Weighted clusters for the spin-1/2 ring-exchange model on the stacked triakis triangular lattice, J = (1, 1, 1, 1), K = −0.2

Spins 1/2 sit on the infinite stacked triakis triangular lattice (identical layers directly above each other). Its 3D cell has three sites (A, B1, B2), and A(1,0,0) is A shifted by (1,0,0) cells. Each cell's twelve bonds form four symmetry classes:
class 1, J₁ = 1: A–A(1,0,0), A–A(0,1,0), A–A(1,−1,0) (in a layer, making sheets)
class 2, J₂ = 1: A–B1, A–B1(1,0,0), A–B1(0,1,0), A–B2, A–B2(−1,0,0), A–B2(0,−1,0) (in a layer, making sheets)
class 3, J₃ = 1: A–A(0,0,1) (between layers, making chains)
class 4, J₄ = 1: B1–B1(0,0,1), B2–B2(0,0,1) (between layers, making chains)
H = Σ J Sᵢ·Sⱼ + K Σ R counts each bond once, with K = −0.2 and ħ = 1. Each cell has a term R on the rings A–A(0,0,1)–A(0,1,1)–A(0,1,0), A–A(0,0,1)–A(1,−1,1)–A(1,−1,0) and A–A(0,0,1)–A(1,0,1)–A(1,0,0). It is the cyclic permutation of the four spins plus its inverse. Bound the ground-state energy per site, e.

Bounds are rounded outwards (lower ones down, upper ones up). Unless stated otherwise, gaps and percentages come from the printed numbers.

Let c₁, c₂, c₃, c₄ be the means of ⟨S·S⟩ over each class and r that of ⟨R⟩ over the rings. Then e = c₁ + 2c₂ + (1/3)c₃ + (2/3)c₄ − 0.2 r. One bond has S·S = −3/4, 1/4 at total spin 0, 1, with levels −0.75, 0.25. R lies between −2 and 2. Term by term, e ≥ −4 × 0.75 − 0.4 = −3.4000.

Any state bounds e from above. These repeat a unit along the given cell vectors, perhaps with commuting or disjoint gates on top, so that interval arithmetic can evaluate them on the infinite lattice.
optimized unit | repeated by | e ≤
twelve unentangled spins | (1,0,0) (1,−2,0) (0,0,2) | −0.5416
one 16-site and two 4-site clusters | (1,0,2) (1,0,−2) (1,−2,0) | −0.6697
one 16-site and two 4-site clusters joined by six 4-site gates | (1,0,2) (1,0,−2) (1,−2,0) | −0.7011

For Anderson's cluster bound, spread one cell's total couplings, 3 for c₁, 6 for c₂, 1 for c₃, 2 for c₄ and −0.6 for r, over the matching terms in a cluster, to make an operator W. Averaged over its symmetry copies, ⟨W⟩ = 3e in the ground state, so e ≥ λ/3 for its lowest eigenvalue λ. The weights can be tuned, and other terms added with weights that cancel over equivalent places, since neither changes that average. These are five of 34 clusters tried with tuned weights, each the best trade-off of bound and simplicity in its size range, except III, picked as a weaker contrast:
I, a class-4 bond with six of its eight neighbours: B1, B1(0,0,1), A, A(−1,0,0), A(0,−1,0), A(−1,0,1), A(0,−1,1), B1(0,0,−1)
II, B1 with its five neighbours and four further sites: B1, A, A(−1,0,0), A(0,−1,0), B1(0,0,1), B1(0,0,−1), A(−1,0,1), A(−1,0,−1), A(0,−1,1), A(0,−1,−1)
III, a class-4 bond with its eight neighbours: B1, B1(0,0,1), B1(0,0,−1), B1(0,0,2), A, A(−1,0,0), A(0,−1,0), A(0,0,1), A(−1,0,1), A(0,−1,1)
IV, B1 with its five neighbours and seven further sites: B1, A, A(−1,0,0), A(0,−1,0), B2(−1,−1,0), B1(0,0,1), B1(0,0,−1), A(0,0,1), A(0,0,−1), A(−1,0,1), A(−1,0,−1), A(0,−1,1), A(0,−1,−1)
V, B1 with its five neighbours and ten further sites: B1, A, A(−1,0,0), A(0,−1,0), B2(−1,−1,0), A(−1,−1,0), B1(0,0,1), B1(0,0,−1), A(−1,0,1), A(−1,0,−1), A(0,−1,1), A(0,−1,−1), A(0,0,1), A(0,0,−1), B2(−1,0,0), B2(0,−1,0)

The table has certified lower bounds on e, with the number of free weights in brackets. The gap is from a row's best bound to the best trial state's energy, relative to 0.6511, that state's depth below the infinite-temperature energy −0.05.
cluster | sites | bonds by class | equal weights | tuned weights | added pair terms | added four-site terms | gap | seconds
I | 8 | 4+5+2+2 | −1.3177 | −1.2700 (5) | −1.2341 (10) | −1.2219 (63) | 80% | 0.3
II | 10 | 5+7+4+2 | −1.2082 | −1.1289 (4) | −1.1197 (7) | −1.0790 (57) | 58% | 1
III | 10 | 6+6+3+3 | −1.2446 | −1.2365 (1) | −1.2279 (2) | −1.2217 (6) | 80% | 0.5
IV | 13 | 9+11+6+2 | −1.1260 | −1.0473 (9) | −1.0414 (18) | not run | 52% | 2
V | 16 | 11+16+6+2 | −1.0948 | −0.9965 (13) | −0.9803 (32) | not run | 43% | 38
On V, tuned weights close 25% of the gap from −1.0948 and added pair terms 4.1%.

Number the sites of V from 1 to 16. Each row's terms share its weight evenly.
for | terms | equal weight | mean in a ground state of that W | tuned weight
c₁ | 2–3, 2–4 | 6/11 | −0.082 | 1.285
c₁ | 3–4 | 3/11 | −0.391 | 0.966
c₁ | 3–6, 4–6 | 6/11 | 0.018 | 0.741
c₁ | 9–11, 10–12 | 6/11 | −0.563 | −0.012
c₁ | 9–13, 10–14, 11–13, 12–14 | 12/11 | −0.042 | 0.02
c₂ | 1–2 | 0.375 | −0.147 | 1.017
c₂ | 1–3, 1–4 | 0.75 | −0.051 | 2.264
c₂ | 2–15, 2–16 | 0.75 | −0.300 | 0.361
c₂ | 3–5, 4–5 | 0.75 | −0.019 | 0.881
c₂ | 3–15, 4–16 | 0.75 | −0.155 | 0.513
c₂ | 5–6 | 0.375 | −0.748 | 0.208
c₂ | 7–9, 7–11, 8–10, 8–12 | 1.5 | −0.042 | 0.507
c₂ | 7–13, 8–14 | 0.75 | −0.391 | 0.249
c₃ | 2–13, 2–14 | 1/3 | −0.283 | 0.067
c₃ | 3–9, 3–10, 4–11, 4–12 | 2/3 | −0.280 | 0.933
c₄ | 1–7, 1–8 | 2 | −0.464 | 2
r | 3–9–13–2, 4–11–13–2, 10–3–2–14, 12–4–2–14 | −0.4 | 0.670 | −0.432
r | 3–9–11–4, 10–3–4–12 | −0.2 | 1.137 | −0.168
Equal weights let c₂ be −0.748 on 5–6 but −0.019 on the equivalent 3–5. Tuning gives these two terms the weights 0.21 and 0.44, and both means become −0.165 in a mixture of the tuned W's lowest states. For total Sᶻ = 0, 1, 2, 3, 4, W's lowest levels are −2.9894, −2.9894, −2.9894, −2.9893, −2.8004, and no other sector goes below the least of them. With these rounded weights, interval Cholesky factorization proves W ≥ −2.9895, so e ≥ −0.9965.

That optimum still tells apart operators that the lattice makes equivalent. Added terms equalize the sets (a), (b) and (c) in turn, each the best of up to four tried, using eleven of the 19 further free weights.
set | added terms | mean just before its turn | weight
(a) | S·S on 1–6 | 0.099 | 0.313
(a) | S·S on 2–5 | −0.006 | −0.157
(a) | S·S on 3–16, 4–15 | −0.053 | −0.156
(b) | S·S on 1–9, 1–10, 1–11, 1–12 | 0.087 | −0.81
(b) | S·S on 1–13, 1–14 | 0.086 | −0.4
(b) | S·S on 2–7, 2–8 | 0.095 | 0.272
(b) | S·S on 3–7, 3–8, 4–7, 4–8 | 0.108 | 0.777
(b) | S·S on 5–9, 5–10, 5–11, 5–12 | 0.109 | 0.072
(b) | S·S on 9–15, 10–15, 11–16, 12–16 | 0.132 | 0.1
(b) | S·S on 13–15, 13–16, 14–15, 14–16 | 0.090 | −0.011
(c) | S·S on 2–9, 2–10, 2–11, 2–12 | 0.062 | 0.155
(c) | S·S on 3–11, 3–12, 4–9, 4–10 | 0.049 | −0.19
(c) | S·S on 3–13, 3–14, 4–13, 4–14 | 0.059 | 0.022
(c) | S·S on 6–9, 6–10, 6–11, 6–12 | 0.064 | 0.013
The 18 earlier weights are now 1.098, 0.893, 0.938, 0.003, 0.068, 1.111, 2.708, 0.325, 0.836, 0.553, 0.154, 0.227, 0.086, 0.077, 0.923, 2, −0.453, −0.147. With this rounding, W ≥ −2.9475, so e ≥ −0.9825, a gain of 0.014. With unrounded weights, the three steps bring 63%, 34% and 3% of the gain. The table's −0.9803 comes from a separate certificate, with all 32 free weights tuned to seven decimals.

The best lower bound is the table's entry for V with added pair terms, whose certificate isn't printed. So −0.9803 ≤ e ≤ −0.7011, which is 0.1595 to 0.4387 below the unentangled state's −0.5416.
uncertified mean | optimum of cluster V | best trial state | difference × coefficient in e
c₁ | −0.1260 | 0.0585 | 0.1845
c₂ | −0.1694 | −0.1829 | −0.0270
c₃ | −0.2726 | −0.3125 | −0.0133
c₄ | −0.4007 | −0.3437 | 0.0380
r | 0.7869 | 0.3020 | 0.0970
The last column adds up to 0.2792, which is cluster V's gap.

Retuning cluster IV, without added terms, at other values of K gives these bounds, beside some of its uncertified means:
K | e ≥ | r
−0.8 | −1.8546 | 1.87
−0.6 | −1.4884 | 1.78
−0.4 | −1.2208 | 0.89
0 | −0.8976 | 0.52
0.2 | −0.9891 | −0.79
0.6 | −1.3342 | −0.92
Used as a trial state at another K, the original ground state has energy e + (r)(K + 0.2), which can't be below that row's bound. Since e ≤ −0.7011, K = 0.2 gives r ≥ (−0.9891 + 0.7011)/0.4 ≥ −0.720 and K = −0.8 gives r ≤ (−1.8546 + 0.7011)/(−0.6) ≤ 1.923.